Slicing a valley into transverse oscillators

(a) A particle in two dimensions has H = −∇² + V with V = x⁴ + 4x + (x² + 1)²y² (ħ²/2m = 1). E₀ is its lowest energy. Bound E₀ from below by solving for y at fixed x, and from above by a trial state.
(b) As in (a), with V = 2x⁴ + 4x + (x² + 1)²y².
(c) As in (a), with V = 3x⁴ + 4x + (x² + 1)²y².

Bounds are rounded outwards (lower ones down, upper ones up). Gaps and percentages come from the rounded numbers as printed.

(a) At fixed x the y oscillator has energy at least x² + 1. So E₀ is at least the lowest level of a particle on the line, for which now V = x⁴ + x² + 4x + 1. For real W(x), integrating ‖ψ′ + Wψ‖² by parts gives H = A†A + U, with A = d/dx + W and U = V + W′ − W². As A†A ≥ 0, E₀ ≥ inf U, and a number lies under U if the difference can be written with no negative term.

With W = ax², U = (1 − a²)x⁴ + x² + (2a + 4)x + 1, and inf U is largest near a = −1.00. For W = −x²,
  W′ = −2x and W² = x⁴
  U = x² + 2x + 1
  U = (x + 1)² ≥ 0
so E₀ ≥ 0.

With W = bx + a, U = x⁴ + (1 − b²)x² + (4 − 2ab)x − a² + b + 1, and inf U is largest near a = 1.22 and b = 1.64. For W = 8x/5 + 11/9,
  W′ = 8/5 and W² = 64x²/25 + 176x/45 + 121/81
  U = x⁴ − 39x²/25 + 4x/45 + 448/405
  U − 2/5 = x⁴ − 39x²/25 + 4x/45 + 286/405 = (x² − 4/5)² + (1/25)(x + 10/9)² + 34/2025 ≥ 0
so E₀ ≥ 2/5 = 0.4.

With W = kx² + bx + a, U = (1 − k²)x⁴ − 2bkx³ + (−2ak − b² + 1)x² + (−2ab + 2k + 4)x − a² + b + 1, and inf U is largest near a = 1.10, b = 1.17 and k = −0.629. For W = −11x²/20 + 5x/4 + 23/20,
  W′ = 5/4 − 11x/10 and W² = 121x⁴/400 − 11x³/8 + 119x²/400 + 23x/8 + 529/400
  U = 279x⁴/400 + 11x³/8 + 281x²/400 + x/40 + 371/400
  U − 733/800 = (279/400)x²(x + 275/279)² + (1/72)(x + 9/10)² + 17x²/1550 ≥ 0
so E₀ ≥ 733/800 > 0.916.

Upper bound, in the plane. Under ψ², let x and y be independent Gaussians with variances α and β, and means x₀ and 0. The Gaussian has ⟨H⟩ = 1/(4α) + 1/(4β) + x₀⁴ + 6x₀²α + 3α² + 4x₀ + β(x₀⁴ + 6x₀²α + 2x₀² + 3α² + 2α + 1), and α = 1/5, β = 3/10 and x₀ = −3/5 give E₀ ≤ 5/4 + 5/6 − 1074/625 + 5253/6250 = 45203/37500 < 1.206.

So 0.916 ≤ E₀ ≤ 1.206, a gap of 7.1% of the zero-point energy (4.07). Numerically (uncertified) E₀ ≈ 1.0715. On the same scale the lower bounds 0.000, 0.400 and 0.916 miss it by 26%, 16% and 3.8%, and the upper by 3.3%. The problem on the line has its level near 1.0243, so slicing causes 30% of the best lower bound's miss.

(b) At fixed x the y oscillator has energy at least x² + 1. So E₀ is at least the lowest level of a particle on the line, for which now V = 2x⁴ + x² + 4x + 1.

With W = ax², U = (2 − a²)x⁴ + x² + (2a + 4)x + 1, and inf U is largest near a = −1.41. For W = −4x²/3,
  W′ = −8x/3 and W² = 16x⁴/9
  U = 2x⁴/9 + x² + 4x/3 + 1
  U − 5/9 = 2x⁴/9 + x² + 4x/3 + 4/9 = (x + 2/3)² + 2x⁴/9 ≥ 0
so E₀ ≥ 5/9 > 0.55.

With W = kx² + bx + a, U = (2 − k²)x⁴ − 2bkx³ + (−2ak − b² + 1)x² + (−2ab + 2k + 4)x − a² + b + 1, and inf U is largest near a = 0.927, b = 1.33 and k = −0.838. For W = −9x²/10 + 5x/4 + 9/10,
  W′ = 5/4 − 9x/5 and W² = 81x⁴/100 − 9x³/4 − 23x²/400 + 9x/4 + 81/100
  U = 119x⁴/100 + 9x³/4 + 423x²/400 − x/20 + 36/25
  U − 57/40 = (x + 1)²[(169/200)(x − 1/13)² + 69x²/200] + (49/400)(x + 2/7)² ≥ 0
so E₀ ≥ 57/40 > 1.42.

Upper bound, in the plane. The Gaussian has ⟨H⟩ = 1/(4α) + 1/(4β) + 2x₀⁴ + 12x₀²α + 6α² + 4x₀ + β(x₀⁴ + 6x₀²α + 2x₀² + 3α² + 2α + 1), and α = 1/5, β = 3/10 and x₀ = −1/2 give E₀ ≤ 5/4 + 5/6 − 207/200 + 2859/4000 = 21157/12000 < 1.77.

So 1.42 ≤ E₀ ≤ 1.77, a gap of 8.7% of the zero-point energy (4.03). Numerically (uncertified) E₀ ≈ 1.649. On the same scale the lower bounds 0.55 and 1.42 miss it by 27% and 5.7%, and the upper by 3.0%. The problem on the line has its level near 1.613, so slicing causes 16% of the best lower bound's miss.

(c) At fixed x the y oscillator has energy at least x² + 1. So E₀ is at least the lowest level of a particle on the line, for which now V = 3x⁴ + x² + 4x + 1.

With W = ax², U = (3 − a²)x⁴ + x² + (2a + 4)x + 1, and inf U is largest near a = −1.73. For W = −3x²/2,
  W′ = −3x and W² = 9x⁴/4
  U = 3x⁴/4 + x² + x + 1
  U − 3/4 = 3x⁴/4 + x² + x + 1/4 = (x + 1/2)² + 3x⁴/4 ≥ 0
so E₀ ≥ 3/4 = 0.75.

With W = kx² + bx + a, U = (3 − k²)x⁴ − 2bkx³ + (−2ak − b² + 1)x² + (−2ab + 2k + 4)x − a² + b + 1, and inf U is largest near a = 0.829, b = 1.47 and k = −0.956. For W = −x² + 7x/5 + 4/5,
  W′ = 7/5 − 2x and W² = x⁴ − 14x³/5 + 9x²/25 + 56x/25 + 16/25
  U = 2x⁴ + 14x³/5 + 16x²/25 − 6x/25 + 44/25
  U − 26/15 = 2x⁴ + 14x³/5 + 16x²/25 − 6x/25 + 2/75 = 2(x² + 7x/10 − 1/10)² + (3/50)(x + 1/3)² ≥ 0
so E₀ ≥ 26/15 > 1.73.

Upper bound, in the plane. The Gaussian has ⟨H⟩ = 1/(4α) + 1/(4β) + 3x₀⁴ + 18x₀²α + 9α² + 4x₀ + β(x₀⁴ + 6x₀²α + 2x₀² + 3α² + 2α + 1), and α = 3/16, β = 3/8 and x₀ = −3/8 give E₀ ≤ 4/3 + 2/3 − 2661/4096 + 23835/32768 = 68083/32768 < 2.08.

So 1.73 ≤ E₀ ≤ 2.08, a gap of 8.6% of the zero-point energy (4.07). Numerically (uncertified) E₀ ≈ 1.990. On the same scale the lower bounds 0.75 and 1.73 miss it by 30% and 6.4%, and the upper by 2.2%. The problem on the line has its level near 1.960, so slicing causes 12% of the best lower bound's miss.